Is (p, μ⁺, e⁻) bound?

With rounded mass ratios and Coulomb forces alone, (p, μ⁺, e⁻) has masses 1800, 210 and 1 and charges 1, 1 and −1. In the 3D continuum (ħ = 1),
H = p₁²/3600 + p₂²/420 + p₃²/2 + 1/r₁₂ − 1/r₁₃ − 1/r₂₃.
E is the bottom of the spectrum at zero total momentum.

Final and intermediate bounds are rounded outwards (lower ones down, upper ones up), with their coefficients rounded in the safe direction. Percentages come from the printed numbers.

1. The threshold. The atom 13 has reduced mass 1800/1801 and energy −900/1801 and the atom 23 has reduced mass 210/211 and energy −105/211, so binding means E < −900/1801 ≈ −0.49972.

2. One exponential. Any state's mean energy bounds E from above. Put r₁₂ = x + y, r₁₃ = x + z, r₂₃ = y + z, with volume r₁₂r₁₃r₂₃ dx dy dz. For the weight exp(−αx − βy − γz), let Π = αβγ. In units of 1/Π³, the overlap (the integral of 1) is 2(α + β + γ)(αβ + αγ + βγ) − 4Π, and the integral of 1/r₁₂ is 2α²β² + (α + β + γ)Π. By parts, ψ = e^(−F) has ⟨p²⟩ = ⟨∇²F⟩/2. Between two exponentials with exponents a, b and a′, b′ at a particle, its p² gives (a + b)(a′ + b′) − (ab′ + a′b)(1 − cos θ), with θ the angle there, and the integral of 1 − cos θ₁ is 4α²(β + γ). Take ψ = exp(−r₁₂/2 − 6r₁₃).
ψ² has (α, β, γ) = (13, 1, 12), Π = 156 and overlap 2·26·181 − 4·156 = 8788. 1/r₁₂ gives 2·13² + 4056 = 4394, 1/r₁₃ gives 2·156² + 4056 = 52728 and 1/r₂₃ gives 2·12² + 4056 = 4344.
Then p₁² gives (1/2)·4394 + 6·52728 = 318565, p₂² gives (1/2)·4394 = 2197 and p₃² gives 6·52728 = 316368. The kinetic energy is (1/3600)·318565 + (1/420)·2197 + (1/2)·316368 ≈ 158277.7 and the net attraction is −4394 + 52728 + 4344 = 52678.
Multiplying the exponents by λ gives ⟨H⟩ ≤ 18.0107λ² − 5.99431λ. At λ ≈ 0.1664, E ≤ −5.99431²/(4·18.0107) ≤ −0.49875. That is 0.19% above −900/1801.

3. Two exponentials. Take ψ = φ + χ, with φ = exp(−r₁₂ − 9r₁₃ − 2r₂₃) and χ = exp(−r₁₂ − 2r₁₃ − 9r₂₃).
φ² has (α, β, γ) = (20, 6, 22), Π = 2640 and overlap 2·48·692 − 4·2640 = 55872. 1/r₁₂ gives 2·120² + 126720 = 155520, 1/r₁₃ gives 2·440² + 126720 = 513920 and 1/r₂₃ gives 2·132² + 126720 = 161568.
Then p₁² gives 155520 + 9·513920 = 4780800, p₂² gives 155520 + 2·161568 = 478656 and p₃² gives 9·513920 + 2·161568 = 4948416. The kinetic energy is (1/3600)·4780800 + (1/420)·478656 + (1/2)·4948416 = 86683648/35 and the net attraction is −155520 + 513920 + 161568 = 519968.
φχ has (α, β, γ) = (13, 13, 22), Π = 3718 and overlap 2·48·741 − 4·3718 = 56264. 1/r₁₂ gives 2·169² + 178464 = 235586, 1/r₁₃ gives 2·286² + 178464 = 342056 and 1/r₂₃ gives 2·286² + 178464 = 342056. The three 1 − cos θ give 23660, 23660 and 50336.
Then p₁² gives 30·56264 − 11·23660 = 1427660, p₂² gives 30·56264 − 11·23660 = 1427660 and p₃² gives 121·56264 − 85·50336 = 2529384. The kinetic energy is (1/3600)·1427660 + (1/420)·1427660 + (1/2)·2529384 ≈ 1268488 and the net attraction is −235586 + 342056 + 342056 = 448526.
χ² has (α, β, γ) = (6, 20, 22), Π = 2640 and overlap 2·48·692 − 4·2640 = 55872. 1/r₁₂ gives 2·120² + 126720 = 155520, 1/r₁₃ gives 2·132² + 126720 = 161568 and 1/r₂₃ gives 2·440² + 126720 = 513920.
Then p₁² gives 155520 + 2·161568 = 478656, p₂² gives 155520 + 9·513920 = 4780800 and p₃² gives 2·161568 + 9·513920 = 4948416. The kinetic energy is (1/3600)·478656 + (1/420)·4780800 + (1/2)·4948416 = 435001668/175 and the net attraction is −155520 + 161568 + 513920 = 519968.
Relative to φ², the other two have the weights 2·(120/169)³ ≈ 0.7160010 and (1)³ = 1. The sums are about 152029 for the norm, 5870640 for the kinetic energy and 1361080 for the attraction.
Multiplying the exponents by λ gives ⟨H⟩ ≤ 38.6153λ² − 8.95276λ. At λ ≈ 0.1159, E ≤ −8.95276²/(4·38.6153) ≤ −0.51891.

Result: E ≤ −0.51891. The system is bound by at least 0.51891 − 900/1801 ≥ 0.01918, or about 3.8% of the atom's binding energy, which step 2's state missed.
Step 3's state has ⟨1/r₁₂⟩ ≤ 0.366, ⟨1/r₁₃⟩ ≈ 0.702 and ⟨1/r₂₃⟩ ≈ 0.702. So it stays below −900/1801 while the coefficient of 1/r₁₂ is under 1 + 0.01918/0.366 ≥ 1.052.